Rydberg blockade on a ring of 16, at detuning Δ = 0

16 atoms are numbered around a ring, and atoms up to three places apart are blockaded. No such pair may be doubly excited. In units of half the Rabi frequency, H = −Σ σˣᵢ − Δk on the allowed configurations, where k counts excited atoms and Δ = 0. Bound the lowest energy E₀.

Bounds, including those on Hψ/ψ, ⟨k⟩ and the cliques' levels, are rounded outwards (lower ones down, upper ones up). Widths come from the printed bounds.

Keeping the blockade only inside the cliques {1,2,3,4}, {5,6,7,8}, {9,10,11,12}, {13,14,15,16} enlarges the space, which can only lower the energy. Each clique is then a superatom whose drive grows as √size, with lowest level −√4 = −2, so E₀ ≥ −4×2 = −8.

Off-diagonal elements are ≤ 0, so E₀ ≥ min Hψ/ψ for any ψ > 0 (Barta). The N(k) configurations with k excitations leave at most F(k) atoms free to be excited. Take ψ = 0.5ᵏ. Then Hψ/ψ (last column) is lowest for an excited set that leaves the most free:
k | N | such a set | its free atoms | F | −k/0.5 − 0.5F ≥
0 | 1 | {} | {1…16} | 16 | −8
1 | 16 | {1} | {5…13} | 9 | −6.5
2 | 72 | {1,5} | {9…13} | 5 | −6.5
3 | 80 | {1,5,9} | {13} | 1 | −6.5
4 | 4 | {1,5,9,13} | {} | 0 | −8
So this ψ gives E₀ ≥ −8.00. From above, ψ = 0.4ᵏ weights the rows by N×0.16ᵏ ≈ 1, 2.56, 1.84, 0.328, 0.00262. The unrounded weights give ⟨k⟩ ≥ 1.262, so E₀ ≤ −(2/0.4)⟨k⟩ ≤ −6.31.

Now let ψ be any function of k. Barta gives E₀ ≥ −6.68 if every ratio r(k) = ψ(k+1)/ψ(k) has F(k)r(k) ≤ 6.68 − k/r(k−1). Rounding each down:
  r(0) = 6.68/16 → 0.4175
  r(1) = (6.68 − 1/0.4175)/9 → 0.476
  r(2) = (6.68 − 2/0.476)/5 → 0.4956
  r(3) = (6.68 − 3/0.4956)/1 → 0.6267
and finally 6.68 − 4/0.6267 ≈ 0.30 ≥ 0. This is a tridiagonal eigenproblem with squared off-diagonals (k+1)F(k) = 16, 18, 15, 4. Rayleigh's upper bound replaces F(k) by its mean (k+1)N(k+1)/N(k), giving 16, 2²×72/16 ≈ 18.0, 3²×80/72 ≈ 10.0, 4²×4/80 ≈ 0.800.

Barta's and Rayleigh's bounds, each optimized separately, with parameters counted after symmetry and widths relative to the 6.3538 that driving provably gains:
  ψ(k), from the two tridiagonal eigenvalues (4 parameters): [−6.6756, −6.3352], 5.4%
  × a factor per free atom (5 parameters): [−6.3902, −6.3534], 0.58%
  × pair factors at distance 2 in the blockade graph (7 parameters): [−6.3784, −6.3536], 0.39%
  eigenvector (all 173 configurations): [−6.3539, −6.3538]

Eigenvectors also give E₀ ≥ −6.0237 at Δ = −0.25 and −6.7072 at 0.25. By concavity in Δ, the ground state's ⟨k⟩ lies between 4(6.3538 − 6.0237) = 1.3204 and 4(6.7072 − 6.3538) = 1.4136.